Frustrating spins 1 on a centred cube

All 9 sites have spin s = 1. H = Σ J Sᵢ·Sⱼ over 20 bonds:
J = 2 on 1–2, 1–6, 2–3, 2–7, 2–9, 3–4, 7–8
J = 1 on 1–4, 3–8, 4–5, 4–9, 5–6, 5–8, 6–7, 6–9, 8–9
J = x on 1–9, 3–9, 5–9, 7–9
As x rises from 0, bound the first point x* at which the ground state's total spin changes.

Bounds are rounded outwards (lower ones down, upper ones up), and the intercepts and slopes of the states' lines are rounded up. Percentages come from the printed bounds.

Write H = A + xB. For x ≤ 0, Lieb–Mattis applies to the sublattices {1,3,5,7,9} and {2,4,6,8}, of spins 5×1 = 5 and 4×1 = 4, so S = 1. Let E be the lowest energy with S = 1, and F that of the other 9 sectors. Certified diagonalization (0.7 s) gives, at x = 0:
S | multiplets | energy ≥ | slope ⟨B⟩ ≤
0 | 232 | −25.609 | 2.548
1 | 603 | −28.601 | 3.893
2 | 750 | −26.368 | 3.891
3 | 672 | −23.013 | 3.892
4 | 468 | −18.530 | 3.896
The 5 sectors left out have energy ≥ −12.907.

Split B into solvable pieces, with S(…) summing spins:
  S₉·S(1,3,5,7) ≥ −1×(4 + 1) = −5
So B ≥ −5. By Weyl, F ≥ −26.368 − 5x while E's state at x = 0 gives E ≤ −28.6 + 3.893x, so x* ≥ 2.232/8.893 ≥ 0.250.

E and F are concave, so they lie above their chords and below their states' lines ⟨A⟩ + x⟨B⟩. The spin holds while one of E's lines is under F's chords, and has changed once one of F's lines is under E's chords. A coarse scan first finds the spin changed at x = 1, so start there.
x = 1: E ≥ −24.732 with line −28.548 + 3.817x, and F ≥ −24.883 (S = 0) with line −24.079 − 0.802x.
  −28.548 + 3.817x minus F's chord is −2.18 at 0 and 0.152 at 1, so x* ≥ 1×2.18/2.332 ≥ 0.934.
  −24.079 − 0.802x minus E's chord is 4.522 at 0 and −0.149 at 1, so x* ≤ 1×4.522/4.671 ≤ 0.969.
x = 0.95: E ≥ −24.924 with line −28.562 + 3.831x, and F ≥ −24.844 (S = 0) with line −24.119 − 0.762x.
  [0, 0.95] is safe: at worst, at 0.95, −24.922 < −24.844.
  −28.562 + 3.831x minus F's chord is −0.07855 at 0.95 and 0.152 at 1, so x* ≥ 0.95 + 0.05×0.07855/0.23055 ≥ 0.9670.
  −24.119 − 0.762x minus E's chord is 0.0811 at 0.95 and −0.149 at 1, so x* ≤ 0.95 + 0.05×0.0811/0.2301 ≤ 0.9677.

So 0.9670 ≤ x* ≤ 0.9677. The width is 0.072% of the lower end, and Weyl's bound reached 26% of that end. To first order in x, S = 0 would cross at (−25.609 + 28.601)/(3.893 − 2.548) ≈ 2.22. Classical spins start to cant near 0.953. Further diagonalization finds a ground state with S = 0 at x = 0.97, 1 and 1.5; S = 1 at x = 2, 3, 5 and 10.